A nuclear rotor with two frozen quasiparticles at spin 13: bounds from sums of squares

A rigid core with rotational constants a_k = 3, 4, 12 carries a fixed angular momentum j = (11/2, 0, 11/2). Its energy is Σ a_k (S_k − j_k)², less the constant 453.75. On the 27 states of S = 13, with [S_x, S_y] = iS_z,
H = 3 S_x² + 4 S_y² + 12 S_z² − 33 S_x − 132 S_z.
Bound the lowest eigenvalue E.

Bounds are rounded outwards (lower ones down, upper ones up). Gaps and percentages come from the printed numbers, unless stated otherwise.

A coherent state along the unit vector n has ⟨S_x²⟩ = 162.5 n_x² + 6.5, so ⟨H⟩ = 487.5 n_x² + 650 n_y² + 1950 n_z² − 429 n_x − 1716 n_z + 123.5. At n = (√0.75, 0, 0.5), E ≤ −252.8. At the unrounded minimum the curvatures of ⟨H⟩/S are 63.15 and 206.5, so harmonic fluctuations would lower its −252.90 by (√206.5 − √63.15)²/4, to −263.22 (uncertified). With m the projection on the unrounded best n, the states m = 12 and 11 lie 135 and 266 above m = 13, and |⟨13|H|11⟩| ≈ 51.7. Mixing m ≥ 11 gives E ≤ −262.76, m ≥ 9 gives E ≤ −263.83 and m ≥ 5 gives E ≤ −264.03.

Berezin–Lieb. H is an integral over coherent-state projectors, which resolve the identity, of a function found by S_x → 14 n_x and S_x² → 14·14.5 n_x² − 7. So E is at least that function's minimum on the sphere. The function is 609 n_x² + 812 n_y² + 2436 n_z² − 462 n_x − 1848 n_z − 133. Adding −351.19 (n² − 1) and completing squares, E ≥ −133 + 351.19 − 231²/257.81 − 924²/2084.81 ≥ −398.4.

Real squares. Adding −1.6 times the Casimir S_x² + S_y² + S_z² = 182 gives H − 291.2 = 1.4 S_x² + 2.4 S_y² + 10.4 S_z² − 33 S_x − 132 S_z. Completing each square, E ≥ 291.2 − 16.5²/1.4 − 66²/10.4 ≥ −322.2. Equality would need the sharp values S_x ≈ 11.8, S_y = 0 and S_z ≈ 6.35, against ΔS_y ΔS_z ≥ |⟨S_x⟩|/2 ≈ 5.9.

Complex squares are positive too, and bring in the commutators:
A = 1.27 S_x + 0.34 iS_y − 14.135, A†A = 1.6129 S_x² + 0.1156 S_y² − 35.9029 S_x − 0.4318 S_z + 199.798225,
B = 10.27 S_z − 4.73 iS_y − 65.83, B†B = 22.3729 S_y² + 105.4729 S_z² − 48.5771 S_x − 1352.1482 S_z + 4333.5889.
With −1.73 times the Casimir,
H − 314.86 = 1.27 S_x² + 2.27 S_y² + 10.27 S_z² − 33 S_x − 132 S_z = A†A/1.27 + B†B/10.27 + r S_y² − 14.135²/1.27 − 65.83²/10.27,
where r = 2.27 − 0.34²/1.27 − 4.73²/10.27 ≈ 0.00051 > 0. So E ≥ 314.86 − 14.135²/1.27 − 65.83²/10.27 ≥ −264.43.

Diagonalization gives E ≤ −264.0389, which is about 11.1 below the best coherent state's −252.90. Gaps are shares of that 11.1. The ground state's unrounded moments give ⟨A†A/1.27⟩ ≈ 0.35, ⟨B†B/10.27⟩ ≈ 0.034 and ⟨r S_y²⟩ ≈ 0.0060. The harmonic estimate is too high by 7.4%. The best sums of squares of polynomials of degree d in the spin give these bounds, beside the (uncertified) moments of their dual solutions. Each row has its own certificate, which isn't printed, so d = 1 can beat the rounded squares above.
d | operators | E ≥ | gap | ⟨S_x²⟩ | ⟨S_y²⟩ | ⟨S_z²⟩ | ⟨S_x⟩ | ⟨S_z⟩ | time
1 | 4 | −264.4157 | 3.4% | 126.12 | 12.16 | 43.72 | 11.19 | 6.41 | 20 ms
2 | 9 | −264.0392 | 0.0027% | 126.34 | 11.86 | 43.80 | 11.19 | 6.42 | 70 ms
exact | – | −264.0390 | – | 126.34 | 11.86 | 43.80 | 11.19 | 6.42 | –

For other spins, with the linear terms multiplied by S/13, the energy, that scale and each method's gap are below. The row S = 13 uses the figures above, and the others unrounded ones.
S | E ≤ | scale | Berezin–Lieb | real squares | d = 1 | d = 2
3 | −0.3 | 2.39 | 1464% | 539% | 14% | 0.44%
13/2 | −46.4 | 5.46 | 1279% | 526% | 6.7% | 0.021%
13 | −264.0 | 11.1 | 1210% | 524% | 3.4% | 0.0027%
26 | −1213.1 | 22.5 | 1171% | 520% | 1.7% | ≤0.01%
52 | −5167.1 | 45.1 | 1154% | 519% | 0.85% | ≤0.01%